Which solvable potential comes closest to the Hellmann pseudopotential?

In the continuum in three dimensions, H = −½∇² + V(r) in atomic units, with V(r) = −1/r + 0.5e^(−0.1r)/r. With n radial nodes, bound the levels (n = 0, ℓ = 0), (n = 0, ℓ = 2), (n = 1, ℓ = 1) and (n = 2, ℓ = 0) by pointwise comparison with solvable potentials. Errors, in brackets, are relative to the binding energy.

Bounds are rounded outwards (lower ones down, upper ones up). Errors and the gap come from the printed numbers.

Let U be V plus the centrifugal term. If U − W ≥ c everywhere, min–max puts each level above c plus W's level, and U − W ≤ c puts it below. Each c is proved in interval arithmetic, for rounded parameters. Only some of the forms tried are listed. On each side the last is the best, leaving aside any that barely improves on a simpler one. Errors are measured from the middle of the node count's interval.

For n = 0, ℓ = 0, U = −1/r + 0.5e^(−0.1r)/r, and a validated node count gives −0.168470 < E < −0.168469.
- The Coulomb form, W = ½[s(s − 1)/r² − b/r], has the level ½[−b²/(2n + 2s)²]. With s = 1 and b = 1.02: W = −0.51/r and U − W ≥ −0.04034, tightest at r ≈ 2.2. Adding ½[−(1.02/2)²] ≈ −0.13005 gives E ≥ −0.1704 (1.1%).
- From below, the search found no gain from moving s away from 1 in the Coulomb form.
- Coulomb, with s = 1 and b = 1: W = −0.5/r and U − W ≤ 0, tightest at r = ∞. Adding ½[−(1/2)²] ≈ −0.1250 gives E ≤ −0.125 (26%).
- Kratzer, with s = 1.09 and b = 1.19: W = 0.04905/r² − 0.595/r and U − W ≤ 0, tightest at r ≈ 1.1 and ∞. Adding ½[−(1.19/2.18)²] ≈ −0.14899 gives E ≤ −0.148 (12%).
- The trigonometric Rosen–Morse form, W = ½[s(s − 1)α²/sin²(αr) − bα cot(αr)], has the level ½[−b²/(2n + 2s)² + α²(n + s)²] inside a wall at π/α. With α = 0.11, s = 1 and b = 1: W = −0.055 cot(0.11r) and U − W ≤ −0.049291, tightest at r ≈ 2.9. Adding ½[0.11² − (1/2)²] ≈ −0.118950 gives E ≤ −0.16824 (0.14%).
The gap is 1.3%. This is how far the two best curves lie from U:
r | 0.56 | 1.3 | 2.6 | 4.6 | 7.2
probability inside r | 2% | 15% | 50% | 85% | 98%
Coulomb, below | 0.00957 | 0.00115 | 0.00016 | 0.00244 | 0.00609
trigonometric Rosen–Morse, above | 0.00046 | 0.00022 | 0.00001 | 0.00023 | 0.00152

For n = 0, ℓ = 2, U = −1/r + 0.5e^(−0.1r)/r + 3/r², and a validated node count gives −0.038524 < E < −0.038523.
- Coulomb, with s = 3 and b = 1.38: W = 3/r² − 0.69/r and U − W ≥ −0.01337, tightest at r ≈ 13. Adding ½[−(1.38/6)²] ≈ −0.02645 gives E ≥ −0.0399 (3.6%).
- The Pöschl–Teller form, W = ½[α²s(s − 1)/sinh²(αr) − α²b(b + 1) sech²(αr)], has the level ½[−α²(b − s − 2n)²] if b > s + 2n. With α = 0.069, s = 2.19 and b = 4.22: W = 0.00620382105/sinh²(0.069r) − 0.0524386062 sech²(0.069r) and U − W ≥ −0.029264, tightest at r ≈ 8.2 and 18. Adding ½[−(0.069·2.03)²] ≈ −0.009810 gives E ≥ −0.03908 (1.4%).
- Pöschl–Teller, with α = 0.047, s = 3 and b = 8.58: W = 0.006627/sinh²(0.047r) − 0.0907859238 sech²(0.047r) and U − W ≤ 0.00007, tightest at r ≈ 15 and ∞. Adding ½[−(0.047·5.58)²] ≈ −0.03439 gives E ≤ −0.0343 (11%).
- Kratzer, with s = 3.75 and b = 2.06: W = 5.15625/r² − 1.03/r and U − W ≤ 0.000105, tightest at r ≈ 12 and 140. Adding ½[−(2.06/7.5)²] ≈ −0.037721 gives E ≤ −0.03761 (2.4%).
- Trigonometric Rosen–Morse, with α = 0.035, s = 3.22 and b = 1.44: W = 0.004378395/sin²(0.035r) − 0.0252 cot(0.035r) and U − W ≤ −0.019735, tightest at r ≈ 8.0 and 19. Adding ½[0.1127² − (1.44/6.44)²] ≈ −0.018648 gives E ≤ −0.03838 (0.37%).

For n = 1, ℓ = 1, U = −1/r + 0.5e^(−0.1r)/r + 1/r², and a validated node count gives −0.036211 < E < −0.036210.
- Coulomb, with s = 2 and b = 1.38: W = 1/r² − 0.69/r and U − W ≥ −0.01337, tightest at r ≈ 13. Adding ½[−(1.38/6)²] ≈ −0.02645 gives E ≥ −0.0399 (10%).
- Pöschl–Teller, with α = 0.087, s = 1.25 and b = 4.4: W = 0.00118265625/sinh²(0.087r) − 0.08991972 sech²(0.087r) and U − W ≥ −0.03386, tightest at r ≈ 3.6 and 19. Adding ½[−(0.087·1.15)²] ≈ −0.00501 gives E ≥ −0.0389 (7.4%).
- Pöschl–Teller, with α = 0.037, s = 2 and b = 10.1: W = 0.001369/sinh²(0.037r) − 0.076739295 sech²(0.037r) and U − W ≤ 0.00026, tightest at r ≈ 19 and ∞. Adding ½[−(0.037·6.1)²] ≈ −0.02547 gives E ≤ −0.0252 (30%).
- Kratzer, with s = 2.89 and b = 1.98: W = 2.73105/r² − 0.99/r and U − W ≤ 0.00013, tightest at r ≈ 9.3 and ∞. Adding ½[−(1.98/7.78)²] ≈ −0.03238 gives E ≤ −0.0322 (11%).
- Trigonometric Rosen–Morse, with α = 0.043, s = 2.13 and b = 1.25: W = 0.00222517905/sin²(0.043r) − 0.026875 cot(0.043r) and U − W ≤ −0.024848, tightest at r ≈ 21. Adding ½[0.13459² − (1.25/6.26)²] ≈ −0.010879 gives E ≤ −0.03572 (1.4%).

For n = 2, ℓ = 0, U = −1/r + 0.5e^(−0.1r)/r, and a validated node count gives −0.03477 < E < −0.03476.
- Pöschl–Teller, with α = 0.19, s = 0.57 and b = 4.85: W = −0.004424055/sinh²(0.19r) − 0.512123625 sech²(0.19r) and U − W ≥ −0.05263, tightest at r ≈ 0.49 and 14. Adding ½[−(0.19·0.28)²] ≈ −0.00142 gives E ≥ −0.0541 (56%).
- Coulomb, with s = 1 and b = 1.38: W = −0.69/r and U − W ≥ −0.01337, tightest at r ≈ 13. Adding ½[−(1.38/6)²] ≈ −0.02645 gives E ≥ −0.0399 (15%).
- Pöschl–Teller, with α = 0.029, s = 1 and b = 11.7: W = −0.062482095 sech²(0.029r) and U − W ≤ 0.00011, tightest at r ≈ 25 and ∞. Adding ½[−(0.029·6.7)²] ≈ −0.01888 gives E ≤ −0.0187 (46%).
- Kratzer, with s = 2.25 and b = 1.9: W = 1.40625/r² − 0.95/r and U − W ≤ 0, tightest at r ≈ 7.9 and ∞. Adding ½[−(1.9/8.5)²] ≈ −0.02498 gives E ≤ −0.0249 (28%).
- Trigonometric Rosen–Morse, with α = 0.049, s = 1.04 and b = 1.08: W = 0.0000499408/sin²(0.049r) − 0.02646 cot(0.049r) and U − W ≤ −0.02866, tightest at r ≈ 1.1 and 23. Adding ½[0.14896² − (1.08/6.08)²] ≈ −0.00468 gives E ≤ −0.0333 (4.2%).

By these comparisons, the step from (n = 0, ℓ = 2) up to (n = 1, ℓ = 1) is between −0.0006 and 0.0034, which leaves their order open.